A moment bootstrap for the t–J–V model on the cubic lattice of columnar dimers at n = 3/4

Spin-½ electrons move on an infinite three-dimensional lattice with sites A and B in each cell, and the operators c are projected so that no site is doubly occupied. Each cell's bonds, with the far end's cell offset in brackets, are of three types:
  α (dimers): A–B, with t = 1, V = 3, J = 0.4
  β (between dimers): B–A(1,0,0), with t = 0.5, V = 1.5, J = 0.1
  γ (between dimers): A–A(0,1,0), B–B(0,1,0), A–A(0,0,1), B–B(0,0,1), with t = 0.5, V = 1.5, J = 0.1
Each site has six bonds.

  H = Σ_bonds [−t T_ij + V n_i n_j + J(S_i·S_j − (1/4) n_i n_j)],

with T_ij = Σ_σ (c†_iσ c_jσ + h.c.), n_i = n_i↑ + n_i↓ and S_i the spin at i. There are n = 3/4 electrons per site, or 3/2 per cell, and e is the ground-state energy per site. Which families of operators raise the lower bound on e most?

Bounds on e are rounded outwards (lower ones down, upper ones up), and a tiny safety margin can shift even round values. Gaps and percentages come from the rounded bounds.

For any operators O_a, the matrix ⟨O_a† O_b⟩ is positive semidefinite. The expectation values (moments) of a ground state averaged over the symmetries of H obey this. So the least energy of all symmetric moments that do, and that have the given density, is a lower bound, which a sum of squares certifies. Sites are named by position, so B100 is site B of cell (1,0,0). The equation of motion
  [c↑(A111), H] = −0.5 [c↑(B011) + c↑(A101) + c↑(A110) + c↑(A112) + c↑(A121)] − c↑(B111) + 1.475 [n(B011) + n(A101) + n(A110) + n(A112) + n(A121)] c↑(A111) + 0.05([S(B011) + S(A101) + S(A110) + S(A112) + S(A121)]·σ c(A111))↑ + 0.25 n(A111) [c↑(B011) + c↑(A101) + c↑(A110) + c↑(A112) + c↑(A121)] − 0.5(S(A111)·σ [c(B011) + c(A101) + c(A110) + c(A112) + c(A121)])↑ + 2.9 n(B111) c↑(A111) + 0.2(S(B111)·σ c(A111))↑ + 0.5 n(A111) c↑(B111) − (S(A111)·σ c(B111))↑
suggests which O to try, with σ the Pauli matrices.

Positive density matrices on single bonds, kept throughout, give e ≥ 1.5249. At that optimum the amplitudes g = ⟨c†_i↑ c_j↑⟩ around a site have Σg² = 6 × 0.125² ≈ 0.094, within Pauli's limit ⟨n↑⟩(1 − ⟨n↑⟩) = 0.375 × 0.625 ≈ 0.234. Operators are taken from windows: those of radius 0 to 3, counted in bonds, around the sites A000 A001 hold 2, 12, 38 and 88 sites. Taking as O every c_i and c†_i in the largest window gives 1.6410. That optimum has Σg² = 0.125² + 0.108² + 4 × 0.100² ≈ 0.067. The site is empty, spin up or spin down with probabilities 0.250, 0.375 and 0.375, and Cauchy–Schwarz limits Σg² to 0.250 × 0.375 ≈ 0.094. With windows of radius 0, 1, 2 and 3 this bound is 1.5249, 1.5504, 1.6162 and 1.6410.

Upper bounds come from trial states. Uncorrelated sites, filled at random, have energy 3699/1280. A Fermi sea with one fixed spin direction on each site in a doubled cell (a net spin of 0.12 per site, densities that differ by up to 0.53 on equivalent sites) gives e ≤ 2.2549. Separate rods holding 2/3 of the bonds, in matrix-product states of bond dimension 50, give e ≤ 2.2628. A gap is the distance from a lower bound to 2.2549, relative to the energy 3699/1280 − 2.2549 ≈ 0.6349 gained over the uncorrelated sites.

Each round now tries every remaining family and keeps the best. One-site operators fill the window of radius 2, and the others that of radius 1, which has 15 bonds. Here a pair i, j is a bond; l is two bonds from i; ñ_i = n_i − 2/3. Adjoints and all spin components are included. The 5-site ρ is the density matrix of the sites A000 B000 A001 B001 A100. A ground state also has ⟨[H, O]⟩ = 0, which is tried for number-conserving O of low degree whose equation needs no new moments. Trials above a size limit were skipped. Each entry is the rise of the rounded lower bound, in percent of the distance 0.6139 from 1.6410 to the upper bound, and 0 stands for anything under 0.05.
family | new moments at first | round 1 | round 2 | round 3 | round 4 | round 5
{n_i, S_i, c†_i c_j} | 283 | 14.8 | 1.2 | 0.8 | 0.5 | kept
c_i c_j | 56 | 0 | 0.7 | 0 | 0 | 0
ñ_i c_j | 261 | 28.5 | 11.5 | kept | kept | kept
S_i c_j | 331 | 43.9 | kept | kept | kept | kept
ñ_i ñ_j | 31 | 0 | 0 | 0 | 0 | 1.3
c†_i c_l | 310 | 0 | 0 | 0 | 0 | not tried
S_i c_l | 965 | 0.1 | not tried | not tried | not tried | not tried
5-site ρ | 528 | 28.3 | 1.3 | 3.6 | kept | kept
⟨[H, O]⟩ = 0 | 0 | no equations | no equations | 0 | 0 | 0
Once ñ_i c_j is in, the gain from 5-site ρ grows from 1.3% to 3.6%. Once {n_i, S_i, c†_i c_j} is in, the gain from ñ_i ñ_j grows from 0% to 1.3%. Most of what 5-site ρ offered in round 1 is also supplied by S_i c_j.

In the ladder each row adds to those above it. The last columns are some uncertified means at one optimum. Sums and limits use their unrounded values.
added | moments | largest matrix | seconds for this solve alone | lower bound | gap | T_ij on α | T_ij on β | T_ij on γ | S_i·S_j on γ | n_i n_j on γ | Σg² | its Cauchy–Schwarz limit
bonds only | 10 | 2 | <0.1 | 1.5249 | 115% | 0.500 | 0.500 | 0.500 | −0.375 | 0.500 | 0.094 | 0.094
c_i | 104 | 88 | 0.4 | 1.6410 | 97% | 0.500 | 0.433 | 0.401 | −0.375 | 0.500 | 0.067 | 0.094
S_i c_j | 435 | 118 | 1 | 1.9104 | 54% | 0.456 | 0.351 | 0.277 | −0.096 | 0.500 | 0.040 | 0.094
ñ_i c_j | 805 | 148 | 4 | 1.9810 | 43% | 0.451 | 0.286 | 0.224 | −0.156 | 0.508 | 0.030 | 0.094
5-site ρ | 1233 | 148 | 4 | 2.0029 | 40% | 0.439 | 0.315 | 0.232 | −0.103 | 0.510 | 0.032 | 0.094
{n_i, S_i, c†_i c_j} | 1458 | 148 | 4 | 2.0059 | 39% | 0.415 | 0.301 | 0.239 | −0.113 | 0.510 | 0.031 | 0.094
ñ_i ñ_j | 1539 | 148 | 3 | 2.0138 | 38% | 0.410 | 0.291 | 0.240 | −0.118 | 0.512 | 0.030 | 0.094
A spin with six neighbours has Σ_j S_i·S_j ≥ −2. In the row 'c_i', a site holds a spin with probability 0.750, which allows −1.500, yet the sum is −2.250. The later rows respect this to 0.01.

From the bound 2.0138 after round 5, leaving out c_i costs 0.0499; ñ_i c_j costs 0.0471; S_i c_j costs 0.0417; 5-site ρ costs 0.0196; {n_i, S_i, c†_i c_j} costs 0.0109; ñ_i ñ_j costs 0.0079.

The gap 0.2411 of the best bound splits among the terms of H by the difference of their uncertified means:
term | coefficient per site | mean in the bound | in the best trial state | part of the gap
T_ij on α bonds | −0.5 | 0.41042 | 0.47906 | −0.0343
S_i·S_j on α bonds | 0.2 | −0.24314 | −0.11609 | 0.0254
n_i n_j on α bonds | 1.45 | 0.50232 | 0.50060 | −0.0025
T_ij on β bonds | −0.25 | 0.29097 | 0.05179 | 0.0598
S_i·S_j on β bonds | 0.05 | −0.13610 | 0.00862 | 0.0072
n_i n_j on β bonds | 0.7375 | 0.50628 | 0.50631 | 0.00002
T_ij on γ bonds | −1 | 0.24049 | 0.06287 | 0.1776
S_i·S_j on γ bonds | 0.2 | −0.11756 | −0.01398 | 0.0207
n_i n_j on γ bonds | 2.95 | 0.51170 | 0.50728 | −0.0130
These approximate parts add up to 0.2409.

Result: 2.0138 ≤ e ≤ 2.2549, a gap of 38%.